Be₂⁷⁺ at a bond length of 15, lowest δu state: finding a lower bound with a short, complete proof

An electron moves around two fixed nuclei on the z axis: A, of charge 4, at z = −7.5, and B, of charge 4, at z = 7.5. Its distances are a from A and b from B. E is the lowest level with angular momentum 2 about the z axis that is odd in z. In atomic units, without the constant Coulomb energy between A and B,
  H = −∇²/2 + V, with V = −4/a − 4/b.
A large variational calculation gives E ≈ −1.153726 (computed), and the continuum for this symmetry starts at 0. The task is to prove a lower bound without a basis set, and to find an upper bound.

Use the prolate spheroidal coordinates λ = (a + b)/15 and μ = (a − b)/15, and let p = λ² − μ², so that λ ≥ 1, −1 ≤ μ ≤ 1 and V = −16λ/(15p). The lowest state is unique and has no nodes beyond those that its symmetry forces, so it is χ times a function of λ and μ that is even in μ, where χ = (x + iy)²z. As ∇²χ = 0, ∇²(χf) = χΔf, where Δf = ∇²f + 2∇χ·∇f/χ. Then
  |∇λ|² = 4(λ² − 1)/(225p), |∇μ|² = 4(1 − μ²)/(225p), ∇λ·∇μ = 0, Δλ = 32λ/(225p) − 8/(225λp), Δμ = 8/(225μp) − 32μ/(225p).

The local energy of φ = χ exp(−S) is
  W = Hφ/φ = V + ΔS/2 − |∇S|²/2.
For any state ψ of this form, integration by parts gives ⟨ψ|H − W|ψ⟩ = ∫|∇ψ − ψ∇φ/φ|²/2 ≥ 0, so E ≥ inf W (Barta's inequality). Here S must be finite inside the region. It may have cusps, but no kink across a surface, which would add a delta function to W. To be checked by hand, the proof must be short, so allow at most 20 terms in the numerator of W minus a constant, as one fraction in λ and μ. Limits are for ε → 0⁺. Proved bounds are rounded outwards, the window comes from the printed bounds, and its percentage is rounded up.

A beam search adds simple terms to S one at a time, within that limit, with constants sized from the variational calculation. At each step it keeps up to three forms of S, judged by their gap to the computed E and the length of the numerator, and in all it tries about 80. The steps below retrace the start of the winning form, and show in hindsight that all but the last fall short of the final bound. Each new term is compared with others that are picked afterwards, from those that do clearly worse, or from the best few of those that are too long for the search.

Start with S = αλ, for which
  W = −4α/(225λp) − 2α²(λ² − 1)/(225p) + 16(α − 15)λ/(225p).
A search over simple configurations finds a few that bound inf W from above.
  At λ = 1 + ε, μ = 1 (at B), εW tends to C₁ = 2α/75 − 8/15, which must not be negative.
  At λ = 1.2, μ = 1 (on the axis, 1.5 from B), W is W₁ = −2α²/225 + 238α/1485 − 32/11.
So inf W ≤ W₁ + 4C₁ = −2α²/225 + 1982α/7425 − 832/165, which is concave. Whatever the coefficients, that is at most −3.

Some candidates for a term βf, with all the coefficients optimized (computed):
  f | terms in the numerator | best β | inf W
  λμ² | 10 | −6.3 | −1.77
  ln(λ² + μ²) | 15 | no gain (meaning under about 1% of what is left to gain)
  1/(3 + μ) + 1/(3 − μ) | 21 | −55 | −1.20
  μ² | 6 | −4.9 | −1.19
Another candidate within the limit, ln(1 + μ²), does better at this step. But the winning form has f = μ², for which Δf = 8(1 − 3μ²)/(75p), so that S = αλ + βμ² and
  W = −4α/(225λp) + 4β(1 − μ²)/(225p) + 8β/(225p) − 2α²(λ² − 1)/(225p) + 16(α − 15)λ/(225p) − 32βμ²/(225p) − 8β²μ²(1 − μ²)/(225p).

Some candidates for a term γf, with all the coefficients optimized (computed):
  f | terms in the numerator | best γ | inf W
  μ²/(0.5 + λ) | 19 | −0.74 | −1.184
  ln(0.5 + μ²) | 14 | −4.0 | −1.159
  ln(1.5 + μ) + ln(1.5 − μ) | 14 | −3.9 | −1.171
  1/(2 + μ) + 1/(2 − μ) | 22 | 8.0 | −1.169
The winning form has f = ln(0.5 + μ²), for which Δf = (24(1 − 3μ²)/(0.5 + μ²) + 16(μ⁴ − μ²)/(0.5 + μ²)²)/(225p), so that S = αλ + βμ² + γ ln(0.5 + μ²).
The winning form has one more term, 1/λ, which raises inf W to about −1.15427 (computed). But no short proof is found beyond this step, so stop here.
This step's optimum has α ≈ 11.1, β ≈ −1.80 and γ ≈ −3.96. To leave room to round the coefficients, aim for E ≥ −1.16.

Round the coefficients to fractions one at a time, optimizing the rest again. Repeat with larger denominators, and keep the shortest proof found. With S = 11.125λ − 1.8μ² − 3.96 ln(0.5 + μ²),
  p(V + 1.16) = 29λ²/25 − 16λ/15 − 29μ²/25
  pΔS/2 = 178λ/225 − 89/(450λ) − 12/125 + 36μ²/125 − 132/(625(0.5 + μ²)) + 396μ²/(625(0.5 + μ²)) + 88μ²/(625(0.5 + μ²)²) − 88μ⁴/(625(0.5 + μ²)²)
  p|∇S|²/2 = 7921(λ² − 1)/7200 + 2(1 − μ²)(−3.6μ − 7.92μ/(0.5 + μ²))²/225
The variables separate, as p(W + 1.16) = F + G with
  F = −89/(450λ) + 7921/7200 − 62λ/225 + 431λ²/7200
  G = −12/125 − 109μ²/125 − 132/(625(0.5 + μ²)) + 396μ²/(625(0.5 + μ²)) + 88μ²/(625(0.5 + μ²)²) − 88μ⁴/(625(0.5 + μ²)²) − 2(1 − μ²)(−3.6μ − 7.92μ/(0.5 + μ²))²/225
Numerically, F is lowest near λ = 1.00, at 0.68667, and G near μ = 0.79, at −0.68651. As p > 0, it is enough to prove F ≥ 0.6866 and G ≥ −0.6866.
Clearing the denominators of F,
  N = 180000λ(F − 0.6866) = −35600 + 74437λ − 49600λ² + 10775λ³
Put λ = 1 + v, with v ≥ 0. Then
  N = 12 + 7562v − 17275v² + 10775v³
Rounding each coefficient down gives N ≥ 4Q, where
  Q = 3 + 1890v − 4325v² + 2675v³
    Its terms come closest to cancelling near v = 0.84, so try simple squares, including some that are small there, and choose among them by linear programming:
    = 100v(4 − 5v)² + 170v(1 − v)² + 3 + 120v + 15v² + 5v³
Clearing the denominators of G,
  M = 125000(1 + 2μ²)²(0.6866 + G) = 21025 − 110404μ² + 214564μ⁴ − 182560μ⁶ + 57600μ⁸
Using the symmetry, take 0 ≤ μ ≤ 1. Then
  M = 21025 − 110404μ² + 214564μ⁴ − 182560μ⁶ + 57600μ⁸
    Its terms come closest to cancelling near μ² = 0.63, so try simple squares, including some that are small there, and choose among them by linear programming:
    = 777(1 − μ²)²(5 − 8μ²)² + 3135(1 − 2μ²)²(1 − μ²)²/2 + 178μ⁴(2 − 3μ²)² + 65/2 + 11μ² + 3μ⁴/2 + 2μ⁶
In the final forms, every term is a product of squares and of factors that are nonnegative in the allowed ranges, so W ≥ −1.16 everywhere, and E ≥ −1.16.

For an upper bound, try ψ = χP exp(−S), with S = αλ and P a polynomial. With the parameters optimized (computed), a constant polynomial gives −0.86906. Add up to three more terms, one at a time, for as long as each closes at least 5% of the gap to the computed E and leaves the working short.
For the first of them, seven candidates are tried. The best, and a few of those that do clearly worse, would give:
  λ²μ²: −1.04225
  μ⁴: −1.11265
  λ: −0.86906
Keep μ⁴.
The other six are tried for the next term, and are listed in the same way:
  λ²: −1.11265
  λ³: −1.11265
  λμ²: −1.12838
  μ²: −1.12985
Keep μ².
The other five are tried for the next term. The best, λ²μ², would give −1.12985, which gains too little, so it is not kept.

Take S = 11λ and P = 1 + 28μ⁴ − 9μ². By the variational principle E ≤ ⟨WP² + |∇P|²/2⟩/⟨P²⟩, where ⟨X⟩ is the mean of X with weight |χ|² exp(−2S). Here
  W = V + ΔS/2 − |∇S|²/2 = −2(22/λ − 121 + 32λ + 121λ²)/(225p)
  P² = 1 − 18μ² + 137μ⁴ − 504μ⁶ + 784μ⁸
  |∇P|²/2 = 8(81μ² − 1089μ⁴ + 4144μ⁶ − 3136μ⁸)/(225p)
The volume element times |χ|² is proportional to λ²μ²(1 − μ²)²(λ² − 1)²(λ² − μ²), with μ from 0 to 1 and λ from 1 to ∞. Every integrand is then a polynomial times exp(−kλ), and the integrals Aₙ of λⁿ exp(−kλ) obey Aₙ = A₀ + nAₙ₋₁/k.
With the exact means, ⟨P²⟩ ≈ 8.443995 and ⟨WP² + |∇P|²/2⟩ ≈ −9.534365, which proves E ≤ −1.12912.

Together, −1.16 ≤ E ≤ −1.12912, a window of 0.03088. The continuum for this symmetry starts at 0, so the state is bound, and the window is at most 2.8% of its binding energy.